Rydberg blockade on a 10-site patch of the maple-leaf lattice, at detuning Δ = 2

10 atoms sit on a triangular grid of spacing 1 (dots are empty):
 1   2   3   4
   5   6   7   .
 .   .   8   9
   .   .   .  10
A radius of 1.9 blockades 25 pairs. No such pair may be doubly excited. In units of half the Rabi frequency, H = −Σ σˣᵢ − Δk on the allowed configurations, where k counts excited atoms and Δ = 2. Bound the lowest energy E₀.

Bounds, including those on Hψ/ψ, ⟨k⟩ and the cliques' levels, are rounded outwards (lower ones down, upper ones up). Widths come from the printed bounds.

Keeping the blockade only inside the cliques {1,2,5}, {3,4,6,7}, {8,9,10} enlarges the space, which can only lower the energy. Each clique is then a superatom whose drive grows as √size, with lowest level −(2 + √(4 + 4×4))/2 > −3.237 and −(2 + √(4 + 4×3))/2 = −3, so E₀ ≥ −3.237 − 2×3 = −9.237.

Off-diagonal elements are ≤ 0, so E₀ ≥ min Hψ/ψ for any ψ > 0 (Barta). The N(k) configurations with k excitations leave at most F(k) atoms free to be excited. Take ψ = 0.89ᵏ. Then Hψ/ψ (last column) is lowest for an excited set that leaves the most free:
k | N | such a set | its free atoms | F | −k/0.89 − 2k − 0.89F ≥
0 | 1 | {} | {1…10} | 10 | −8.9
1 | 10 | {10} | {1…7} | 7 | −9.36
2 | 20 | {1,10} | {3,4,7} | 3 | −8.92
3 | 9 | {1,3,9} | {} | 0 | −9.38
So this ψ gives E₀ ≥ −9.38. From above, ψ = 1.4ᵏ weights the rows by N×1.96ᵏ ≈ 1, 19.6, 76.8, 67.8. The unrounded weights give ⟨k⟩ ≥ 2.279, so E₀ ≤ −(2 + 2/1.4)⟨k⟩ ≤ −7.81.

Now let ψ be any function of k. Barta gives E₀ ≥ −9.16 if every ratio r(k) = ψ(k+1)/ψ(k) has F(k)r(k) ≤ 9.16 − 2k − k/r(k−1). Rounding each down:
  r(0) = 9.16/10 → 0.916
  r(1) = (9.16 − 2 − 1/0.916)/7 → 0.866
  r(2) = (9.16 − 4 − 2/0.866)/3 → 0.95
and finally 9.16 − 6 − 3/0.95 ≈ 0.0021 ≥ 0. This is a tridiagonal eigenproblem with squared off-diagonals (k+1)F(k) = 10, 14, 9. Rayleigh's upper bound replaces F(k) by its mean (k+1)N(k+1)/N(k), giving 10, 2²×20/10 ≈ 8.00, 3²×9/20 ≈ 4.05.

Or each excited atom brings its own factor:
atoms | neighbours | factor | true occupation ≈
10 | 10: {8,9} | 1.01 | 0.67
1 | 1: {2,5,6} | 0.98 | 0.47
4 | 4: {3,6,7,9} | 0.98 | 0.49
2 | 2: {1,3,5,6,7} | 0.98 | 0.13
5 | 5: {1,2,3,6,8} | 0.96 | 0.15
9 | 9: {4,6,7,8,10} | 0.99 | 0.03
3 | 3: {2,4…8} | 0.98 | 0.11
7 | 7: {2,3,4,6,8,9} | 0.96 | 0.15
8 | 8: {3,5,6,7,9,10} | 0.99 | 0.10
6 | 6: {1…5,7,8,9} | 0.25 | 0.004
Of the 40 configurations, none is worse than the first of these three:
  {10} excited, {1…7} free: −2 − 1/1.01 − 4×0.98 − 2×0.96 − 0.25 ≥ −9.081
  none excited, all free: −4×0.98 − 2×0.96 − 0.25 − 2×0.99 − 1.01 ≥ −9.080
  {5,7,10} excited, none free: −6 − 2/0.96 − 1/1.01 ≥ −9.074
So E₀ ≥ −9.081, against −9.38 with one factor.

Barta's and Rayleigh's bounds, each optimized separately, with parameters counted after symmetry and widths relative to the 2.2698 that driving provably gains below −6:
  ψ(k), from the two tridiagonal eigenvalues (3 parameters): [−9.1580, −7.8835], 56%
  a factor per excited atom (10 parameters): [−9.0628, −8.2154], 37%
  × a function of k (12 parameters): [−8.7797, −8.2216], 25%
  × a factor per free atom (20 parameters): [−8.3526, −8.2661], 3.8%
  × pair factors at distance 2 in the blockade graph (33 parameters): [−8.2921, −8.2695], 1.0%
  eigenvector (all 40 configurations): [−8.2699, −8.2698]

Eigenvectors also give E₀ ≥ −7.7062 at Δ = 1.75 and −8.8559 at 2.25. By concavity in Δ, the ground state's ⟨k⟩ lies between 4(8.2698 − 7.7062) = 2.2544 and 4(8.8559 − 8.2698) = 2.3444. So a measurement finds one of the 9 maximum independent sets with probability ≥ ⟨k⟩ − 2 ≥ 0.2544 (numerically 0.46).